Handy–Bessis bounds for the double well x⁸ + x⁴ − 0.25x²

A particle on the whole line has H = ½p² + V, with V = x⁸ + x⁴ − 0.25x² and ħ = m = 1. V has local minima of −0.0154 at x ≈ ±0.348; a local maximum of 0 at x = 0. Bound the lowest level, E₀.

Bounds, including derived ones, are rounded outwards (lower ones down, upper ones up). Widths come from the printed numbers.

The lowest state has no node, so μₜ = ∫xᵗψ dx are the moments of a positive measure. For a test function h, (H − E)h = R with
  R = −0.5h″ + (x⁸ + x⁴ − 0.25x² − E)h.
At E = E₀, ∫Rψ dx = 0. Taking h = xᵗ for even t gives
  μₜ₊₈ + μₜ₊₄ − 0.25μₜ₊₂ − Eμₜ − 0.5t(t − 1)μₜ₋₂ = 0
With μ₀ = 1, in terms of E, μ₂, μ₄ and μ₆,
  μ₈ = E + 0.25μ₂ − μ₄
  μ₁₀ = 1 + Eμ₂ + 0.25μ₄ − μ₆
  μ₁₂ = −E + 5.75μ₂ + μ₄ + Eμ₄ + 0.25μ₆
  μ₁₄ = (−16 + 4E + μ₂ − 16Eμ₂ + 232μ₄ + 16μ₆ + 16Eμ₆)/16
  μ₁₆ = (4 + 16E + 16E² − 92μ₂ + 8Eμ₂ − 15μ₄ − 32Eμ₄ + 440μ₆)/16

Their Hankel matrix must be positive. For instance,
  μ₄μ₈ − μ₆² = Eμ₄ + 0.25μ₂μ₄ − μ₄² − μ₆² ≥ 0
  μ₆μ₁₀ − μ₈² = (−16E² − 8Eμ₂ + 32Eμ₄ + 16μ₆ − μ₂² + 8μ₂μ₄ + 16Eμ₂μ₆ − 16μ₄² + 4μ₄μ₆ − 16μ₆²)/16 ≥ 0
Where that fails, some h has R > 0, which the integral above forbids at E₀. At E = 0.6,
  h = x⁴ − 5x² + 6.7
  h″ = 12x² − 10
  R = x¹² − 5x¹⁰ + 7.7x⁸ − 5.25x⁶ + 7.35x⁴ − 4.675x² + 0.98
R is positive, with minimum 0.10 at x ≈ ±0.627. As h > 0 too, the local energy E + R/h exceeds E, and E₀ > 0.6 (Barta).
At E = 1,
  h = x⁶ − 10x⁴ + 35x² − 36
  h″ = 30x⁴ − 120x² + 70
  R = x¹⁴ − 10x¹² + 36x¹⁰ − 46.25x⁸ + 36.5x⁶ − 49.75x⁴ + 34x² + 1
R is positive, with minimum 0.60 at x ≈ ±1.11. Here h changes sign at x ≈ ±1.32. Kept only where h < 0, so that hR < 0, the test function is a trial state of energy below E, so E₀ < 1.
The table has the best bounds found as more moments are used, each with an exactly checked h. Diagonalization guides the search for E. The interval's width is relative to the first excitation energy, E₁ − E₀ ≈ 2.23.

moments up to | largest parity block | E₀ | width | seconds
x⁸ | 3 | ≥ −0.1 | — | 0.02
x¹⁰ | 3 | ≥ −0.1 | — | 0.03
x¹² | 4 | ≥ 0.64 | — | 0.03
x¹⁴ | 4 | [0.70, 0.95] | 0.11 | 0.04
x¹⁶ | 5 | [0.70, 0.795] | 0.043 | 0.04
x²⁰ | 6 | [0.7769, 0.792] | 0.0068 | 0.05
x²⁴ | 7 | [0.7772, 0.7811] | 0.0017 | 0.06
x²⁸ | 8 | [0.78040, 0.78091] | 2.3×10⁻⁴ | 0.07
x³² | 9 | [0.780488, 0.780557] | 3.1×10⁻⁵ | 0.09
x⁴⁰ | 11 | [0.78053182, 0.7805331] | 5.7×10⁻⁷ | 0.1

Any positive factor may multiply both the measure and the test function, which changes the recursion. With moments up to x¹⁴, and factors scaled to the diagonalized state's size:

factor | E₀ | width
exp(−0.5x²) | [0.743, 1.01] | 0.12
exp(−x²) | [0.66, 0.86] | 0.090
exp(−3x²) | [0.743, 1.09] | 0.16
exp(−0.4x⁴) | [0.61, 0.84] | 0.10
exp(−x⁴) | [−136.6, 0.90] | 62
exp(−3x⁴) | ≤ 1.4 | —

With the factor exp(−x²),
  R = −0.5h″ + 2xh′ + (x⁸ + x⁴ − 2.25x² + 1 − E)h
  μₜ₊₈ + μₜ₊₄ − 2.25μₜ₊₂ + [(2t + 1) − E]μₜ − 0.5t(t − 1)μₜ₋₂ = 0
At E = 0.76,
  h = x⁸ − 2.6x⁶ − 3x⁴ + 3.7x² + 16
  h′ = 8x⁷ − 15.6x⁵ − 12x³ + 7.4x
  h″ = 56x⁶ − 78x⁴ − 36x² + 7.4
  R = x¹⁶ − 2.6x¹⁴ − 2x¹² − 1.15x¹⁰ + 35.09x⁸ − 49.374x⁶ + 21.955x⁴ − 2.312x² + 0.14
R is positive, with minimum 0.070 at x ≈ ±0.258. Also h > 0, so E₀ > 0.76.
At E = 0.81,
  h = x¹⁰ − 10x⁸ + 23x⁶ + 30x⁴ − 27x² − 140
  h′ = 10x⁹ − 80x⁷ + 138x⁵ + 120x³ − 54x
  h″ = 90x⁸ − 560x⁶ + 690x⁴ + 360x² − 54
  R = x¹⁸ − 10x¹⁶ + 24x¹⁴ + 17.75x¹² + 38.69x¹⁰ − 368.65x⁸ + 465.87x⁶ − 178.55x⁴ + 21.87x² + 0.4
R is positive, with minimum 0.40 at x = 0. Here h changes sign at x ≈ ±1.46, so E₀ < 0.81.

moments up to | E₀ with this factor | width | seconds
x⁸ | ≥ 0.1 | — | 0.02
x¹⁰ | [0.50, 1.5] | 0.45 | 0.03
x¹² | [0.50, 0.86] | 0.16 | 0.04
x¹⁴ | [0.66, 0.86] | 0.090 | 0.04
x¹⁶ | [0.767, 0.86] | 0.042 | 0.04
x²⁰ | [0.769, 0.7824] | 0.0060 | 0.05
x²⁴ | [0.78026, 0.7824] | 9.6×10⁻⁴ | 0.06
x²⁸ | [0.78027, 0.780578] | 1.4×10⁻⁴ | 0.08
x³² | [0.780523, 0.780568] | 2.0×10⁻⁵ | 0.1
x⁴⁰ | [0.78053199, 0.7805329] | 4.1×10⁻⁷ | 0.2

E₀ is concave in the coefficient of x² in V, with slope ⟨x²⟩. The same method gives E₀ ≥ 0.7584059 at −0.35 and E₀ ≥ 0.8023959 at −0.15. The chords to E₀ ≤ 0.7805329 at −0.25 put ⟨x²⟩ in [0.2186, 0.2213], and diagonalization gives 0.2199.

Let E* be the lowest level for odd states. With test functions x exp(−x²) h,
  R = −0.5h″ + (2x − x⁻¹)h′ + (x⁸ + x⁴ − 2.25x² + 3 − E)h
  μₜ₊₈ + μₜ₊₄ − 2.25μₜ₊₂ + [(2t + 3) − E]μₜ − 0.5t(t + 1)μₜ₋₂ = 0
  μ₈ = −3 + E + 2.25μ₂ − μ₄
  μ₁₀ = 3 − 7μ₂ + Eμ₂ + 2.25μ₄ − μ₆
  μ₁₂ = 3 − E + 7.75μ₂ − 10μ₄ + Eμ₄ + 2.25μ₆
At E = 2.94,
  h = x⁸ − 1.5x⁶ − 6x⁴ + 0.4x² + 27.2
  h′ = 8x⁷ − 9x⁵ − 24x³ + 0.8x
  h″ = 56x⁶ − 45x⁴ − 72x² + 0.8
  R = x¹⁶ − 1.5x¹⁴ − 5x¹² − 3.35x¹⁰ + 40.635x⁸ − 40.19x⁶ + 9.44x⁴ + 0.424x² + 0.432
R is positive, with minimum 0.099 at x ≈ ±0.820. Also h > 0, so E* > 2.94.
At E = 3.05,
  h = x¹⁰ − 7x⁸ + 10x⁶ + 14x⁴ + x² − 73.3
  h′ = 10x⁹ − 56x⁷ + 60x⁵ + 56x³ + 2x
  h″ = 90x⁸ − 392x⁶ + 300x⁴ + 168x² + 2
  R = x¹⁸ − 7x¹⁶ + 11x¹⁴ + 4.75x¹² + 46.7x¹⁰ − 248.45x⁸ + 341x⁶ − 174.25x⁴ + 28.875x² + 0.665
R is positive, with minimum 0.19 at x ≈ ±0.680. Here h changes sign at x ≈ ±1.65, so E* < 3.05.
Moments up to x⁴⁰ put E* in [3.0111050, 3.0111071], and E* − E₀ in [2.23057210, 2.23057511].